Sum-rule bounds on the polarizability of cis-nitrous acid

cis-Nitrous acid, HONO, is a chain H–O–N–O′ with dihedral angle τ (0° is cis), with z pointing from O to N and H in the yz plane on the +y side. It has O–H = 0.99 Å, O–N = 1.37 Å, O′–N = 1.18 Å, ∠HON = 106°, ∠O′NO = 114° and τ = 0°. Ĥ is the Coulomb Hamiltonian of 8 electrons (16 more are frozen) in 8 orbitals: 1a″² 9a′² 2a″² 10a′² of Hartree–Fock (RHF) in aug-cc-pVDZ, and the 4 virtual combinations spanning their coupled response to an electric field along z. Its rounded integrals define a finite-basis problem, not the continuum one. Energies are in Eh, with totals counted from E(RHF) = −204.679 Eh. The Fock levels are 1a″ −0.696 (38% on N), 9a′ −0.612 (51% on O), 2a″ −0.533 (63% on O), 10a′ −0.473 (52% on O′), v₁ 0.172, v₂ 0.265, v₃ 0.405 and v₄ 0.615. Percentages are uncertified weights of orbitals on atoms and, below, of vectors in excitations i → a of the RHF determinant (only the largest are listed).

ψ is the lowest of 900 ¹A′ states (in Cs). An excited state n, at ω above it, has strength s = |⟨n|Z|ψ⟩|², where Z sums the electrons' coordinates. Bound α_zz = 2Σs/ω in atomic units, from the sums m_k = Σsωᵏ, which are expectation values in ψ, and a sharp floor under ω. Bounds are rounded outwards. Widths are taken from the printed bounds; other table entries, intermediate steps and diagnostics use unrounded values.

Z takes ψ into 899 excited ¹A′ states, as 34% 10a′ → v₂, 28% 2a″ → v₁ and 22% 9a′ → v₃. The lowest (68% 2a″ → v₁) has ω ≥ Δ = 0.378. Both ψ and Δ come from an untimed diagonalization, and are then verified. The sums are m₀ = 5.08502, m₁ = 3.08614, m₂ = 2.05569 and m₃ = 1.56201. Putting every ω at Δ gives Unsöld's α_zz ≤ 2m₀/Δ = 10.170/0.378 ≈ 27.0. The mean is a₁ = m₁/m₀ = 0.60691, so by convexity α_zz ≥ 10.170/0.60691 ≈ 16.7. With the variance b₁² = m₂/m₀ − a₁² ≈ 0.03593, the worst case is a 2×2 matrix with elements a₁, b₁ and a* that has one level at Δ. That needs a* = 0.378 + 0.03593/(0.60691 − 0.378) ≈ 0.535, so α_zz ≤ 10.170/(0.60691 − 0.03593/0.5349) ≈ 18.9. From m₃ the true element is a₂ ≈ 1.114, and 10.170/(0.60691 − 0.03593/1.114) ≈ 17.69 is a lower bound again. In general the sums through m_2k fix k Lanczos steps, and α_zz = 2m₀/(a₁ − b₁²/(a₂ − b₂²/…)). As the derivatives of 1/ω alternate in sign, this is too low when cut off after a_k (Gauss), and too high when closed by the a* that puts a pole at Δ (Radau):
k | a_k | b_k | a* | α_zz ≥ | ≤ | width/middle
1 | 0.6069 | 0.1895 | 0.5349 | 16.7 | 18.9 | 12%
2 | 1.114 | 0.5358 | 0.8737 | 17.69 | 18.13 | 2.5%
3 | 1.704 | 0.6926 | 0.9560 | 17.876 | 17.973 | 0.54%
4 | 2.033 | 0.7924 | 0.9610 | 17.911 | 17.934 | 0.13%
5 | 2.107 | 0.9568 | 1.177 | 17.9190 | 17.9252 | 0.035%
6 | 2.360 | 1.280 | 1.762 | 17.9212 | 17.9235 | 0.013%

The 6 steps take 3 ms. At k = 2, Gauss puts the rounded strengths 4.579 at 0.544 and 0.506 at 1.177, and Radau 1.222 at 0.378, 3.742 at 0.651 and 0.121 at 1.566. The uncertified spectrum's main lines are 0.163 at 0.379 (68% 2a″ → v₁), 2.81 at 0.493 (72% 10a′ → v₂) and 1.34 at 0.733 (95% 9a′ → v₃). Radau's pole at Δ gives 36% of its bound, but the real level only 4.8% of α_zz. The upper side has 47% of the unrounded slack. The oscillator strengths sum to 2m₁ = 6.17, against 8 active electrons.

For comparison, coupled Hartree–Fock with all electrons and all of aug-cc-pVDZ gives α_zz = 22.6 (uncertified). At a frequency ν < 0.378, 2/ω becomes 1/(ω − ν) + 1/(ω + ν). At k = 6, the ν² coefficient of α_zz lies in [63.75, 63.99], and α_zz(ν) in:
ν | k = 1 | k = 2 | k = 6
0.11 | [17.3, 20.1] | [18.42, 19.07] | [18.7317, 18.7379]
0.23 | [19.5, 26.1] | [21.3, 23.6] | [22.209, 22.271]
0.34 | [24.4, 67.2] | [28.5, 49.9] | [32.0, 34.2]

Changing O′–N from 1.18 Å, with new orbitals:
O′–N | Δ | m₀ | a₁ | b₁ | α_zz at k = 1 | at k = 6
1.40 Å | 0.299 | 4.951 | 0.5716 | 0.226 | [17.3, 21.3] | [19.9987, 20.0065]
1.60 Å | 0.206 | 4.971 | 0.5274 | 0.225 | [18.8, 25.7] | [22.466, 22.519]
1.90 Å | 0.130 | 4.745 | 0.4804 | 0.227 | [19.7, 32.3] | [22.96, 23.11]

So α_zz rises at each step from 1.18 Å to 1.90 Å.